Adsorbed layer on the stuffed honeycomb lattice, with a hard core, V₁′, V₂ and ε_A

The infinite stuffed honeycomb lattice consists of the integer points (x, y), of type A where x − y is divisible by 3 and B elsewhere, with metric R² = x² + xy + y². Each site has an occupation n = 0 or 1, and H = Σ V nᵢnⱼ, counting each pair once, with couplings labelled by symmetry class. No two particles may form a pair of class 1. A particle also costs ε_A on type A. The particles model adatoms on the top (A) and hollow (B) sites of a close-packed layer, ignoring any lower symmetry of the substrate.

class | R² | example | pairs per site
1 | 1 | (0,0) to (1,0), A–B | 2
1′ | 1 | (1,0) to (0,1), B–B | 1
2 | 3 | (2,0) to (0,1), B–B | 2

Bound the least energy per site E₀ at each coverage θ from 0 to 1/3, for (V₁′, V₂, ε_A) = (8, 1, 4).

With spatial averages θ = ⟨n⟩ and P = ⟨nᵢnⱼ⟩, the energy per site is E = V₁′P₁′ + 2V₂P₂ + (1/3)ε_A θ_A. An inequality that holds in every state of a small cluster can be averaged over all the cluster's symmetry images. That makes it a linear constraint on these moments in any configuration, periodic or not. Below, a, b, c, … are the values on a cluster's sites, in order, and brackets give the classes of their pairs. Coexisting domains of two structures attain the chord between their points (θ, E). Kanamori's method proves a chord to be E₀ by writing E minus the chord as a sum of nonnegative terms. Overall θ = (θ_A + 2θ_B)/3.

For (8, 1, 4), E = (4/3)θ_A + 8P₁′ + 2P₂. A search of periodic cells suggests these structures, with moments (θ_A, θ_B, P₁′, P₂):
I: the empty lattice; (0, 0, 0, 0); θ = 0, E = 0
II: particles only at (0,1), (2,1), with periods (2,2), (−2,4) (12-site 2×2 cell); (0, 1/4, 0, 0); θ = 1/6, E = 0
III: particles only at (0,0), (2,0), (3,1), (5,1), (0,2), (1,3), (1,5), with periods (3,3), (−3,6) (27-site 3×3 cell); (1/9, 1/3, 0, 1/9); θ = 7/27, E = 10/27
IV: particles only at (0,−2), (2,−2), (−2,0), (0,0), (2,0), (5,0), (7,0), (3,1), (−2,2), (0,2), (1,3), (0,5), (0,7), with periods (4,4), (−4,8) (48-site 4×4 cell); (1/16, 3/8, 0, 3/16); θ = 13/48, E = 11/24
V: particles only at (4,−3), (0,−2), (2,−2), (4,−1), (−2,0), (0,0), (2,0), (5,0), (3,1), (6,1), (8,1), (−2,2), (0,2), (4,2), (1,3), (−3,4), (−1,4), (2,4), (0,5), (1,6), (1,8), with periods (5,5), (−5,10) (75-site 5×5 cell); (1/25, 2/5, 0, 6/25); θ = 7/25, E = 8/15
VI: particles only at (1,−7), (1,−4), (3,−4), (4,−3), (0,−2), (2,−2), (4,−1), (−2,0), (0,0), (2,0), (5,0), (8,0), (10,0), (−7,1), (−4,1), (3,1), (6,1), (−2,2), (0,2), (4,2), (−4,3), (1,3), (5,3), (−3,4), (−1,4), (2,4), (0,5), (3,5), (1,6), (0,8), (0,10), with periods (6,6), (−6,12) (108-site 6×6 cell); (1/36, 5/12, 0, 5/18); θ = 31/108, E = 16/27
VII: particles only where x − y ≡ 1 mod 3 (3-site cell); (0, 1/2, 0, 1/2); θ = 1/3, E = 1

Chord I–II is exact, as E = (4/3)θ_A + 8P₁′ + 2P₂ ≥ 0.
On the centred triangle a (1,−1), b (1,0), c (2,0), d (0,1) [types BBBB; ab, bc, bd in class 1′; ac, ad, cd in 2], the integer N = a+b+c+d has ⟨N⟩ = 4θ_B and ⟨N²⟩ = 4θ_B + 6P₁′ + 6P₂, so (N−1)(N−2) ≥ 0 gives L₁ = 1 − 4θ_B + 3P₁′ + 3P₂ ≥ 0.
Chord II–III is exact, as E − (4θ − 2/3) = (2/3)L₁ + 6P₁′ ≥ 0.
On the rhombus a (0,0), b (1,0), c (−1,1), d (0,1) [types ABBB; ab, ac, ad excluded; bd, cd in 1′; bc in 2], N = a+b+c+d has ⟨N⟩ = θ_A + 3θ_B and ⟨N²⟩ = θ_A + 3θ_B + 4P₁′ + 2P₂, so (N−1)(N−2) ≥ 0 gives L₂ = 1 − θ_A − 3θ_B + 2P₁′ + P₂ ≥ 0.
On the centred triangle a (−1,0), b (2,0), c (0,1), d (−1,3) [types BBBB; ac, bc, cd in 2; ab, ad, bd in a further class 5, with R² = 9], N = a+b−c+d has ⟨N⟩ = 2θ_B and ⟨N²⟩ = 4θ_B − 6P₂ + 6P₅, so N(N−1) ≥ 0 gives θ_B − 3P₂ + 3P₅ ≥ 0. On a (1,0), b (2,0), c (0,1), d (1,1), e (0,2) [types BBBAB; ad, bd, cd, de excluded; ab, ac, ce in 1′; ae, bc in 2; be in a further class 3′, with R² = 4], N = a+b+c+d+e has ⟨N⟩ = θ_A + 4θ_B and ⟨N²⟩ = θ_A + 4θ_B + 6P₁′ + 4P₂ + 2P₃′, so (N−1)(N−2) ≥ 0 gives 1 − θ_A − 4θ_B + 3P₁′ + 2P₂ + P₃′ ≥ 0. On a (1,−1), b (−1,0), c (1,0), d (2,0), e (0,1) [types BBBBB; ac, cd, ce in 1′; ab, ad, ae, be, de in 2; bc in 3′; bd in 5], N = a−b+2c+d+e has ⟨N⟩ = 4θ_B and ⟨N²⟩ = 8θ_B + 12P₁′ + 2P₂ − 4P₃′ − 2P₅, so (N−1)(N−2) ≥ 0 gives 1 − 2θ_B + 6P₁′ + P₂ − 2P₃′ − P₅ ≥ 0. Adding these three with weights 1, 6 and 3 cancels P₃′ and P₅ and leaves L₃ = 9 − 6θ_A − 29θ_B + 36P₁′ + 12P₂ ≥ 0.
Chord III–IV is exact, as E − ((38/5)θ − 8/5) = (2/5)L₂ + (2/15)L₃ + (12/5)P₁′ ≥ 0.
Chord IV–V is not proved: E − ((90/11)θ − 136/77) = (82/77)L₂ + (6/77)L₃ + (32/231)θ_A + (236/77)P₁′ ≥ 0 falls 2/231 short.
Chord V–VI is not proved: E − ((160/19)θ − 244/133) = (178/133)L₂ + (22/399)L₃ + (26/133)θ_A + (444/133)P₁′ ≥ 0 falls 4/399 short, at moments (0, 3/7, 0, 2/7) for which no structure was found.
Chord VI–VII is not proved: E − ((44/5)θ − 68/35) = (62/35)L₂ + (2/105)L₃ + (2/7)θ_A + (132/35)P₁′ ≥ 0 falls 1/105 short.

So at chemical potential μ the ground state has θ = 1/6 for 0 < μ < 4 and θ = 7/27 for 4 < μ < 38/5. This leaves out the structures next to an unproved chord. A linear program at fixed θ also bounds E₀, starting from the range that the one-site moments leave each term alone (Fréchet's inequalities). The table gives its bound at the θ of II, III, IV, V, VI and VII as larger clusters are admitted, and the worst gap there, relative to |E| = 1 of VII.

θ | 1/6 | 7/27 | 13/48 | 7/25 | 31/108 | 1/3 | gap
each term alone (Fréchet) | 0 | 0 | 0 | 0 | 0 | 0 | 100%
plus L on ≤ 4 sites | 0 | 10/27 | 7/16 | 13/25 | 7/12 | 1 | 2.1%
plus L on ≤ 5 sites | 0 | 10/27 | 11/24 | 66/125 | 7/12 | 1 | 0.93%

The searches whose results were kept took 0.9 s.